Quantum free energy of a double well coupled to two oscillators at T = 1/2

With ħ and Boltzmann's constant 1, H = (p_x² + p_y² + p_z²)/2 + V on the whole of space, and V = −4x² + (1/2)(−x + y)² + (−(1/2)x + z)² + x⁴. Bound F = −T ln Z, where Z = tr e^(−H/T).

Bounds are rounded outwards (lower ones down, upper ones up), and the gaps between them come from the printed numbers, unless stated otherwise.

Expanded, V = x⁴ − (13/4)x² − xy − xz + (1/2)y² + z².

Take a Gaussian state centred at (63/50, 63/50, 16/25) with covariances [7/50, 1/25, 1/50; 1/25, 7/10, 1/50; 1/50, 1/50, 2/5] in position and [11/6, −1/12, −1/12; −1/12, 2/3, 0; −1/12, 0, 5/6] in momentum. By Wick, ⟨x⁴⟩ ≈ 3.912858, ⟨x²⟩ ≈ 1.7276, ⟨xy⟩ ≈ 1.6276, ⟨xz⟩ ≈ 0.8264, ⟨y²⟩ ≈ 2.2876 and ⟨z²⟩ ≈ 0.8096, so ⟨H⟩ ≈ 1.666667 + 3.912858 − 5.614700 − 1.627600 − 0.826400 + 1.143800 + 0.809600 ≈ −0.53578. The covariances' product has eigenvalues (n + ½)² = 0.250679, 0.330517, 0.465471, and those Bose occupations give the entropy S = Σ[(n + 1)ln(n + 1) − n ln n] ≈ 0.78559. Any state has ⟨H⟩ − TS ≥ F (Gibbs–Bogoliubov), so F ≤ −0.9285.

Oscillator states |n,m,l⟩ of frequencies 15/4, 1 and 11/8 about (5/4, 5/4, 5/8) have ⟨H⟩ ≈ 0.1067n² + 3.615n + m + 1.415l − 0.7937, whose lowest values are −0.794, 0.206, 0.621, 1.206, 1.621, 2.036, 2.206. By Peierls's inequality their Boltzmann factors sum to at most Z, so all those with n, m, l ≤ 9 together give F ≤ −0.8971.

From below, V = (53/60)x² − xy − xz + (1/2)y² + z² − 961/225 + P with P = (x² − 31/15)² ≥ 0. Dropping P lowers every level, and leaves a harmonic well with floor −961/225, Hessian [53/30, −1, −1; −1, 1, 0; −1, 0, 2] and ω² = 0.11156, 1.52954, 3.12557. The floor plus Σ T ln(2 sinh(ω/2T)), about −4.2711 − 0.1925 + 0.5743 + 0.8692, gives F ≥ −3.0201.

Another split, picked for its gap in a larger basis, is V = (11/4)x² − xy − xz + (1/2)y² + z² − 9 + P with P = (x² − 3)². Now keep P, and let Π project on the harmonic well's states of few quanta. The levels of ΠHΠ bound F from above. Replacing P by the smaller PΠ(ΠPΠ)⁻¹ΠP (Bazley–Fox) bounds it from below, and changes only finitely many harmonic levels, so the rest sum exactly. Gaps are relative to the estimated mean energy above V's minimum, Δ ≈ 3.41.
quanta | states | F ≥ | F ≤ | gap/Δ | time
1 | 4 | −5.289 | 0.586 | 172% | <0.01 s
2 | 10 | −4.450 | −0.321 | 121% | 0.01 s
3 | 20 | −3.608 | −0.829 | 81% | 0.02 s
4 | 35 | −2.785 | −1.110 | 49% | 0.02 s
6 | 84 | −1.573 | −1.256 | 9.3% | 0.08 s
8 | 165 | −1.340 | −1.306 | 1.0% | 0.3 s
11 | 364 | −1.3237 | −1.3205 | 0.094% | 1 s
14 | 680 | −1.32289 | −1.32251 | 0.011% | 4 s
With 165 states the first levels lie in [−0.876, −0.867], [−0.86, −0.83], [0.03, 0.07], [0.09, 0.19], [0.50, 0.54], [0.51, 0.57], [0.92, 1.08]. With the first split, 84 states would leave an unrounded gap of 31% of Δ. That split's harmonic bound beats the first row's lower bound.

These are the bounds on F over a range of temperatures, with each simple method's parameters chosen anew.
T | harmonic: F ≥ | 680 states | Gaussian: F ≤ | Peierls: F ≤
1 | −4.319 | [−2.378, −2.374] | −1.606 | −1.544
1/2 | −3.021 | [−1.323, −1.322] | −0.928 | −0.897
1/4 | −2.649 | [−1.041, −1.040] | −0.821 | −0.799
1/8 | −2.534 | [−0.948, −0.947] | −0.815 | −0.795